The 4sσ level of OH⁸⁺ at R = 3 bohr

An electron in ℝ³ has H = −½Δ − 8/r_A − 1/r_B in atomic units, with A and B fixed 3 apart. In ξ = (r_A+r_B)/3 and η = (r_B−r_A)/3, 4sσ has axial angular momentum m = 0, 3 nodes in ξ and no node in η. We enclose the 4sσ eigenvalue E.

Bounds are rounded outwards (lower ones down, upper ones up). Gaps and percentages come from the printed numbers, unless stated otherwise.

At R = 0 the level is the 4s state of charge 9, at −81/32. At large R, 4sσ becomes A's n = 4 parabolic state with n₁ = 3, n₂ = 0, at −2.

With E = −(2/9)p², 2r_Ar_B(H−E) splits into
X = −∂(ξ²−1)∂ + p²(ξ²−1) − 27ξ on ξ > 1 and Y = −∂(1−η²)∂ + p²(1−η²) − 21η on |η| < 1.
Let α be X's fourth eigenvalue, and β Y's lowest. Both grow with p, and they cancel at the p of 4sσ. So any p and λ with α ≥ λ ≥ −β prove E ≥ −(2/9)p², and the reverse inequalities prove the reverse.

For a lower bound take p = 3.15 and λ = 12.9, and put ν = 27/2p = 30/7 and x = 6.3(ξ−1). Expand in Laguerre functions, f = e^(−x/2) Σ cₖLₖ(x). X is the diagonal 12.6(k+1/2) − ν(ν−1) − 27, plus D†D with D = x d/dx + x/2 − 23/7. D†D is a sum of squares that link neighbouring k. Dropping the squares that reach k ≥ 5 can only lower X − 12.9. It leaves a diagonal tail ≥ 15.3 and this form, exact in the proof and rounded here:
−47.68c₀² − 35.08c₁² − 22.48c₂² − 9.882c₃² + 2.718c₄² + (3.286c₀ + c₁)² + (2.286c₁ + 2c₂)² + (1.286c₂ + 3c₃)² + (0.2857c₃ + 4c₄)².
Gaussian elimination, here and below on the exact form, gives the pivots −36.9 (c₀), −28.6 (c₁), −16.1 (c₂), 0.124 (c₃), 8.21 (c₄). Each negative one counts an eigenvalue under λ, and with 3 negative pivots, α ≥ 12.9.

On series Σ (2l+1)uₗPₗ(η) of Legendre polynomials, Y + 12.9 has the form Σ [(2l+1)(l²+l−8.1)uₗ² + 21(l+1)(uₗ−uₗ₊₁)² + 9.9225(l+1)(l+2)(uₗ−uₗ₊₂)²/(2l+3)]. Dropping the squares that reach l ≥ 6 leaves a tail ≥ 33.9 and this symmetric 6×6 band matrix:
l | diagonal | to l+1 | to l+2 | pivot
0 | 19.52 | −21 | −6.615 | 19.5
1 | 56.61 | −42 | −11.91 | 34.0
2 | 118.1 | −63 | −17.01 | 44.9
3 | 208.3 | −84 | −22.05 | 61.0
4 | 313.1 | −105 | – | 92.2
5 | 368.0 | – | – | 128
With no negative pivot, β ≥ −12.9 and E ≥ −(2/9)(3.15)² ≥ −2.205.

For an upper bound keep every square, but set the coefficients with k ≥ 5 or l ≥ 6 to zero, which can only raise α and β. At p = 3.13, λ = 12.6 and ν = 1350/313, X − 12.6 gives
−47.63c₀² − 35.11c₁² − 22.59c₂² − 10.07c₃² + 2.450c₄² + (3.313c₀ + c₁)² + (2.313c₁ + 2c₂)² + (1.313c₂ + 3c₃)² + (0.3131c₃ + 4c₄)² + (−0.6869c₄)²,
with pivots −36.7 (c₀), −28.5 (c₁), −16.1 (c₂), −0.00865 (c₃), 200 (c₄), so α < 12.6. Y + 12.6 gives Σ [(2l+1)(l²+l−8.4)uₗ² + 21(l+1)(uₗ−uₗ₊₁)² + 9.7969(l+1)(l+2)(uₗ−uₗ₊₂)²/(2l+3)], which is about −33 at (u₀, u₁, u₂, u₃, u₄, u₅) = (13, 10, 6, 3, 1, 0). So β < −12.6 and E < −2.177.

Keeping N Laguerre and L Legendre terms, and tuning p, gives these bounds on E. The spreads are the distances between the two bounds on α, and on β, at the true p.
N | L | α spread | β spread | lower | upper | gap/(−E) | time
0 | 0 | – | – | −3.56 | none | – | 5 ms
5 | 2 | 0.002 | 14 | −2.67 | −1.83 | 38% | 9 ms
5 | 4 | 0.002 | 3 | −2.33 | −2.16 | 7.8% | 6 ms
5 | 6 | 0.002 | 0.1 | −2.1964 | −2.1903 | 0.28% | 7 ms
5 | 8 | 0.002 | 0.0009 | −2.19121 | −2.19104 | 0.0078% | 7 ms
6 | 10 | 8×10⁻⁵ | 3×10⁻⁶ | −2.1911187 | −2.1911138 | 0.00022% | 7 ms
8 | 10 | 3×10⁻⁷ | 3×10⁻⁶ | −2.19111640 | −2.19111622 | 8.2×10⁻⁶% | 7 ms
The first row, with no squares, solves 14p + 13.5/p − 182.25/p² = 48. With long cuts but one whole group of squares omitted, the bound is −2.82 without D†D (29% too low), −2.39 without 21(1−η) (9.1% too low) and −2.35 without p²(1−η²) (7.3% too low).

Uncertified, the eigenfunctions of X and Y for 4sσ have ⟨ξ⟩ = 1.950, ⟨ξ²⟩ = 4.495, ⟨η⟩ = 0.882 and ⟨η²⟩ = 0.792. So ⟨1/r_A⟩ = (2/3)(1.950 + 0.882)/(4.495 − 0.792) = 0.510, ⟨1/r_B⟩ = (2/3)(1.950 − 0.882)/(4.495 − 0.792) = 0.192. Their unrounded values give ⟨−½Δ⟩ = 2.08 and, by the virial theorem, dE/dR = 0.037.

Changing the number of η nodes from 0, cuts that reach a gap of 0.01% before rounding give:
level | ξ, η nodes | p | N | L | E
4sσ | 3, 0 | 3.1 | 5 | 8 | [−2.1913, −2.1910]
5pσ | 3, 1 | 2.6 | 6 | 9 | [−1.4673, −1.4671]
6dσ | 3, 2 | 2.2 | 6 | 10 | [−1.0755, −1.0754]
7fσ | 3, 3 | 2.0 | 7 | 10 | [−0.84745, −0.84743]
8gσ | 3, 4 | 1.8 | 8 | 10 | [−0.68143, −0.68138]